Entropy of a five-state model with exclusions on the square lattice

Each site of the infinite square lattice is in one of the states a, b, c, d, e. Nearest neighbours must form one of the pairs aa, ab, ac, ad, bc, de, ee, in either order. All allowed configurations have weight 1. Bound κ = lim Z^(1/N), where Z sums these weights on a rectangle of N sites with free boundaries. The entropy per site is ln κ.

Bounds are rounded outwards (lower ones down, upper ones up). Gaps and percentages come from the printed numbers.

Let λₙ and μₙ be the growth factors of Z per row on an open strip and on a cylinder, with rows of n sites. Building Z column by column instead uses a matrix S that is symmetric, because the weights are mirror symmetric. Rayleigh's principle for S, with half of a strip as trial vector, gives κ^(n−m) ≥ λₙ/λₘ for odd m < n, and tr Sⁿ gives κⁿ ≤ μₙ for even n (Calkin–Wilf).

Each growth factor is the top eigenvalue of a transfer matrix T. Rows equivalent under spatial symmetry or exchanging b with c form one class. Entry (i, j) sums the weights of all rows of class j that can follow one of class i. Rows that are forbidden, or that nothing can follow, are left out.

Strip of 1, on a, b, d, e: T = [1 2 1 0; 1 1 0 0; 1 0 0 1; 0 0 1 1] has the characteristic factor x³ − 3x² − x + 5, so λ₁ ≈ 2.6751.
Strip of 2, on aa, ab, ad, bc, de, ee: T = [1 4 2 2 0 0; 1 3 1 1 0 0; 1 2 1 0 1 0; 1 2 0 1 0 0; 0 0 1 0 1 1; 0 0 0 0 2 1] maps (290, 205, 151, 144, 34, 14) to (1700, 1200, 885, 844, 199, 82), so 199/34 ≤ λ₂ ≤ 1700/290. Numerically, λ₂ ≈ 5.8576. Closing it changes nothing, so μ₂ = λ₂.
Strip of 3, on aaa, aab, aad, aba, abc, ada, ade, bab, bac, bad, bcb, dad, ded, dee, ede, eee: T = [1 4 2 2 4 1 0 2 2 4 2 1 0 0 0 0; 1 3 1 2 3 1 0 1 1 1 1 0 0 0 0 0; 1 2 1 2 2 1 1 0 0 0 0 0 0 0 0 0; 1 4 2 1 2 0 0 2 2 4 1 1 0 0 0 0; 1 3 1 1 2 0 0 1 1 1 1 0 0 0 0 0; 1 4 2 0 0 0 0 2 2 4 0 1 1 0 0 0; 0 0 1 0 0 0 0 0 0 2 0 1 1 1 0 0; 1 2 0 2 2 1 0 1 0 0 1 0 0 0 0 0; 1 2 0 2 2 1 0 0 1 0 0 0 0 0 0 0; 1 1 0 2 1 1 1 0 0 0 0 0 0 0 0 0; 1 2 0 1 2 0 0 1 0 0 1 0 0 0 0 0; 1 0 0 2 0 1 2 0 0 0 0 0 0 0 1 0; 0 0 0 0 0 1 2 0 0 0 0 0 0 0 1 1; 0 0 0 0 0 0 1 0 0 0 0 0 0 1 1 1; 0 0 0 0 0 0 0 0 0 0 0 1 1 2 0 1; 0 0 0 0 0 0 0 0 0 0 0 0 1 2 1 1], so λ₃ ≈ 13.233.
Cylinder of 3, on aaa, aab, aad, abc, dee, eee: T = [1 6 3 6 0 0; 1 5 2 4 0 0; 1 4 2 2 0 0; 1 4 1 3 0 0; 0 0 0 0 2 1; 0 0 0 0 3 1] has the characteristic factor x² − 11x + 1, so μ₃ = (11 + 3√13)/2 ≈ 10.908.
Cylinder of 4, on aaaa, aaab, aaad, aabc, abab, abac, abad, abcb, adad, aded, bcbc, dede, deee, eeee: T = [1 8 4 8 4 4 8 8 2 0 2 0 0 0; 1 7 3 6 3 3 5 5 1 0 1 0 0 0; 1 6 3 4 2 2 4 2 1 1 0 0 0 0; 1 6 2 5 2 2 2 4 0 0 1 0 0 0; 1 6 2 4 3 2 4 4 1 0 1 0 0 0; 1 6 2 4 2 3 4 2 1 0 0 0 0 0; 1 5 2 2 2 2 4 1 1 1 0 0 0 0; 1 5 1 4 2 1 1 4 0 0 1 0 0 0; 1 4 2 0 2 2 4 0 1 2 0 1 0 0; 0 0 1 0 0 0 2 0 1 2 0 1 1 0; 1 4 0 4 2 0 0 4 0 0 1 0 0 0; 0 0 0 0 0 0 0 0 1 2 0 1 2 1; 0 0 0 0 0 0 0 0 0 1 0 1 3 1; 0 0 0 0 0 0 0 0 0 0 0 2 4 1], so μ₄ ≈ 26.623.

Each eigenvalue lies between a Rayleigh quotient and the largest ratio (Tv)ᵢ/vᵢ of a positive vector (Collatz–Wielandt), and what follows uses those enclosures unrounded, or the exact values. The table takes the best m, and gives the least gap so far in ln κ over the entropy, Δ ≈ 0.815 per site. The time at n = 5 includes finding μ₅.
n | m | κ ≥ | κ ≤ | gap/Δ | time
2 | 1 | 2.1896 | 2.4203 | 12% | <0.01 s
3 | 1 | 2.2241 | – | 10% | <0.01 s
4 | 3 | 2.2590 | 2.2716 | 0.68% | 0.02 s
5 | 3 | 2.2593 | – | 0.67% | 0.07 s
6 | 5 | 2.2595 | 2.2611 | 0.087% | 0.6 s
7 | 5 | 2.2595 | – | 0.087% | 0.7 s
8 | 7 | 2.25956 | 2.25979 | 0.012% | 18 s

Parity matters here: μ₃^(1/3) = 2.218 is below κ.

Altogether 0.815170 ≤ ln κ ≤ 0.815272. Averaging each interaction independently, like Pauling, gives κ ≈ 5 × (12/25)² = 1.1520, whose logarithm lies 83% of Δ below the lower bound.